Bounds on ground-state correlations in the Hubbard model with correlated hopping on the triangular necklace at n = 10/9

Spin-½ electrons move on an infinite one-dimensional lattice with sites A, B and C in each cell. Each cell's bonds, with the far end's cell offset in brackets, are of three types:
  α (in triangles): A–B, A–C, with t = 1, κ = 0.2
  β (in triangles): B–C, with t = 1, κ = 0.2
  γ (backbone): A–A(1), with t = 0.25, κ = 0.05
Coordination numbers are 4 for A, and 2 for B and C.

  H = Σ_bonds [−t T_ij + κ(X_ij + X_ji)] + Σ_sites U d_i,

with T_ij = Σ_σ (c†_iσ c_jσ + h.c.), n_i = n_i↑ + n_i↓, d_i = n_i↑ n_i↓ and X_ij = Σ_σ (c†_iσ c_jσ + h.c.) n_i,−σ. Here U = 4. There are n = 10/9 electrons per site, or 10/3 per cell, and e is the ground-state energy per site. What can be proved about ⟨d(B0)⟩ and ⟨S(A0)·S(B0)⟩, with S_i the spin at i, and about other local means, in any ground state averaged over the translations and point symmetries of H? Sites are named by position, so B1 is site B of cell 1.

Bounds and proved ranges are rounded outwards (lower ends down, upper ends up). Percentages and ratios come from the printed numbers.

Averaging also over spin rotations changes none of the means bounded here. The state's expectation values (moments) have the given density, and obey four more kinds of constraint. Minimizing and maximizing a mean over all symmetric moments that do so is a semidefinite program, whose dual certifies the range.

Positivity: ⟨O†O⟩ ≥ 0 for every O on one bond, and for all linear combinations of the following. Operators are taken from windows: those of radius 0 to 4, counted in bonds, around the site B0 hold 1, 3, 5, 11 and 17 sites. The largest supplies c_i; b_i. That of radius 2 supplies S_i; {n_i, n_i²}; c_i c_i; c†_i c_j; c_i c_j; ñ_i c_j; S_i c_j; c†_i c_j c_j; S_i S_j; S_i c_l. Here a pair i, j is a bond; l is two bonds from i; ñ_i = n_i − 1; b_iσ = (2n_i,−σ − 1)c_iσ. Adjoints and all spin components are included. Positivity is also imposed for all O on the sites A0 B0 C0 A1. These involve 848 moments and give e ≥ 0.0951.

Energy: a ground state lies below every trial state. Uncorrelated sites, filled at random so as to minimize just the on-site terms, have energy 4/9. A Hartree–Fock state in a tripled cell (local spins up to 0.45, a net spin of 0.11 per site, densities that differ by up to 0.33 on equivalent sites) gives e ≤ 0.1573. Matrix-product states of bond dimension 16, 40 and 100 give e ≤ 0.1081, 0.1065 and 0.1061. So the moments' energy is held below 0.1061.

Stationarity: ⟨[H, O]⟩ = 0 for every number-conserving O. A search among O of low degree gave 15 independent equations with no new moments, raising the bound to 0.0957. An example follows. We write S_ij = ½ c†_i σ c_j + h.c. (σ being the Pauli matrices) and R_kij = c†_k↑ c†_k↓ (c_i↓ c_j↑ + c_j↓ c_i↑) + h.c.
O = Σ_σ c†_iσ c_jσ − h.c., with i = B0, j = A0, gives after merging equivalent terms
  −2⟨n(A0)⟩ + 0.8⟨d(A0)⟩ + 2⟨n(B0)⟩ − 0.8⟨d(B0)⟩ − ⟨T(A0,B0)⟩ − 4⟨X(A0,B0)⟩ + 4.2⟨X(B0,A0)⟩ + ⟨T(B0,C0)⟩ − 0.2⟨X(B0,C0)⟩ + 0.5⟨T(B0,A1)⟩ − 0.1⟨X(A1,B0)⟩ − 0.1⟨n(A0) T(B0,C0)⟩ + 0.1⟨n(B0) T(A0,C0)⟩ + 0.4⟨S(A0)·S(B0,C0)⟩ − 0.4⟨S(B0)·S(A0,C0)⟩ − 0.2⟨R(A0,B0,C0)⟩ + 0.2⟨R(B0,A0,C0)⟩ − 0.05⟨n(A0) T(B0,A1)⟩ + 0.2⟨S(A0)·S(B0,A1)⟩ − 0.1⟨R(A0,B0,A1)⟩ = 0.
Without stationarity, the moments found at the lowest and highest ⟨d(B0)⟩ make it −0.32 and 0.39.

Stability: the state is a ground state of H − μN for some chemical potential μ, so ⟨O†[H − μN, O]⟩ ≥ 0. This is imposed for linear combinations of one-site operators from the window of radius 2. Since μ is unknown, they have to conserve N. For Hermitian O it is the sum rule ⟨[O, [H, O]]⟩ ≥ 0, and with Y_ij = Σ_σ (c†_iσ c_jσ + h.c.)(n_i,−σ − n_j,−σ)²:
  O = d(B0) gives −0.1⟨X(A0,B0)⟩ + 0.7⟨X(B0,A0)⟩ + 0.1⟨Y(A0,B0)⟩ + 0.6⟨X(B0,C0)⟩ + 0.1⟨Y(B0,C0)⟩ ≥ 0;
  O = n(B0) gives ⟨T(A0,B0)⟩ − 0.2⟨X(A0,B0)⟩ − 0.2⟨X(B0,A0)⟩ + ⟨T(B0,C0)⟩ − 0.4⟨X(B0,C0)⟩ ≥ 0.

The table has the proved ranges as constraints are added, and then as some are weakened again.
constraints | ⟨d(B0)⟩ | ⟨S(A0)·S(B0)⟩ | seconds
single bonds and energy | 0.0027 to 0.5023 | −0.661 to 0.178 | 0.2
positivity and energy | 0.0974 to 0.1874 | −0.274 to 0.018 | 11
+ stationarity | 0.1133 to 0.1590 | −0.267 to 0.016 | 10
+ stability | 0.1133 to 0.1590 | −0.267 to 0.016 | 9
all four, with the mean-field ceiling 0.1573 | 0.0717 to 0.2146 | −0.395 to 0.070 | 9
no energy ceiling | 0.0468 to 0.5804 | −0.400 to 0.223 | 7
no energy ceiling and no stability | 0.0436 to 0.7003 | −0.400 to 0.223 | 9
For ⟨d(B0)⟩, stationarity narrows the range by 49%. With no ceiling it is 12 times as wide, and there stability cuts 19% of the range. For ⟨S(A0)·S(B0)⟩, stationarity narrows the range by 3.1%. With no ceiling it is 2.2 times as wide.

With all constraints, and P_ij = c†_i↑ c†_i↓ c_j↓ c_j↑ + h.c., the proved ranges are these, beside uncertified values.
mean | bonds apart | proved range | best trial state | mean field
⟨n(B0)⟩ | 0 | 1.069 to 1.134 | 1.127 | 1.110
⟨n(A0)⟩ | 0 | 1.066 to 1.196 | 1.080 | 1.114
⟨d(B0)⟩ | 0 | 0.1133 to 0.1590 | 0.1464 | 0.1431
⟨d(A0)⟩ | 0 | 0.139 to 0.231 | 0.157 | 0.152
⟨T(B0,C0)⟩ | 1 | 0.209 to 1.006 | 0.254 | 0.577
⟨T(A0,B0)⟩ | 1 | 0.456 to 0.866 | 0.849 | 0.585
⟨T(A0,A1)⟩ | 1 | 0.333 to 0.752 | 0.383 | 0.173
⟨T(B0,A1)⟩ | 2 | −0.272 to −0.026 | −0.132 | −0.015
⟨S(A0)·S(B0)⟩ | 1 | −0.267 to 0.016 | −0.246 | −0.055
⟨S(B0)·S(C0)⟩ | 1 | −0.407 to 0.174 | 0.169 | −0.053
⟨S(A0)·S(A1)⟩ | 1 | −0.366 to 0.098 | −0.037 | −0.067
⟨S(B0)·S(A1)⟩ | 2 | −0.255 to 0.122 | −0.001 | 0.033
⟨n(A0) n(A1)⟩ | 1 | 1.090 to 1.385 | 1.148 | 1.224
⟨n(A0) n(B0)⟩ | 1 | 1.144 to 1.235 | 1.152 | 1.189
⟨n(B0) n(C0)⟩ | 1 | 1.079 to 1.264 | 1.247 | 1.186
⟨P(A0,B0)⟩ | 1 | 0.012 to 0.054 | 0.050 | 0.032

The sign of the spin correlation is left open for ⟨S(A0)·S(B0)⟩, ⟨S(B0)·S(C0)⟩, ⟨S(A0)·S(A1)⟩ and ⟨S(B0)·S(A1)⟩. The ranges exclude the mean-field value of ⟨T(A0,A1)⟩ and ⟨T(B0,A1)⟩. The energy itself is known to 3.1% of the 0.3383 gained over the uncorrelated sites: 0.0957 ≤ e ≤ 0.1061.